Two strictly correlated electrons in a triple dot

In continuous three-dimensional space, the density ρ is a sum of normalized Gaussians ∝ exp(−a|r − R|²) with centres R on the z axis: weight 1 with a = 1 at z = 0, weight 0.25 with a = 1 at z = 4 and weight 0.75 with a = 2 at z = 5.5. At distance d the two electrons repel with 1/d. V is the least mean repulsion of any plan, a joint distribution of their positions with density ρ.

Bounds on V are rounded outwards (lower ones down, upper ones up). Percentages come from the printed numbers.

Let s be the distance from the z axis. Each electron has ⟨z⟩ = 2.562, a variance of 7.18 in z, and ⟨s²⟩ = 0.813. The mean d² is at most about 4(7.18 + 0.813), which would need a fixed centre of mass. As 1/d is falling and convex in d², V ≥ 0.1768, which misses by 3.8% of V (in percentages, the best upper bound below stands for V). Independent electrons would repel by 0.527 (uncertified).

Putting them on opposite sides of the axis keeps ρ and maximizes d² = (z − z′)² + (s + s′)², which leaves a transport problem in the half-plane of (z, s). On a mesh, a plan that pairs cells gives an upper bound. A bilinear Kantorovich potential with u(r) + u(r′) ≤ 1/d everywhere gives V ≥ ∫ρu. Both allow for the curvature of 1/d, at most 2/d³, inside the cells, and for the density beyond the mesh.
cells | V ≥ | V ≤ | gap/V | time
18×6 | 0.1752 | 0.1850 | 5.3% | 0.1 s
30×10 | 0.18213 | 0.18425 | 1.2% | 0.4 s
48×16 | 0.18333 | 0.18400 | 0.36% | 2 s
72×24 | 0.183636 | 0.183899 | 0.14% | 18 s
108×36 | 0.183735 | 0.183864 | 0.070% | 230 s

Moving the dots, with their shapes fixed (72×24 cells):
centres | V ≥ | V ≤
0, 1, 1.375 | 0.4251 | 0.4265
0, 2, 2.75 | 0.3120 | 0.3129
0, 6, 8.25 | 0.1269 | 0.1271

The rest is uncertified, from the finest mesh. For an electron at a given z, the table has the density per unit length, the mean number to its left, its partner's mean position and distance, u on and off the axis, and half the Hartree potential on the axis, which an independent partner would give. Only the potentials' slopes are comparable.
z | per length | number to the left | partner's z | distance | u, s = 0 | u, s = 0.8 | ½v_H
−1 | 0.21 | 0.08 | 4.0 | 5.3 | 0.076 | 0.073 | 0.50
0 | 0.56 | 0.50 | 5.2 | 5.5 | 0.107 | 0.104 | 0.66
1 | 0.21 | 0.92 | 5.9 | 5.4 | 0.140 | 0.136 | 0.55
2 | 0.01 | 1.00 | 5.7 | 5.0 | 0.176 | 0.170 | 0.42
3 | 0.05 | 1.02 | −1.0 | 4.9 | 0.161 | 0.152 | 0.42
4 | 0.15 | 1.13 | −0.7 | 5.2 | 0.122 | 0.117 | 0.52
5 | 0.41 | 1.35 | −0.3 | 5.6 | 0.090 | 0.085 | 0.72
6 | 0.37 | 1.88 | 0.7 | 5.5 | 0.058 | 0.054 | 0.66

The plan has a correlation coefficient of −0.85 along the axis and −0.95 across it. Its mean d² is 29.75, against the limit of 32.0, and d has mean 5.450 and spread 0.22. With 0.998 electrons below z = 2, both lie on one side of it with probability 0.002; the least possible is 0.002, and independence gives 0.50.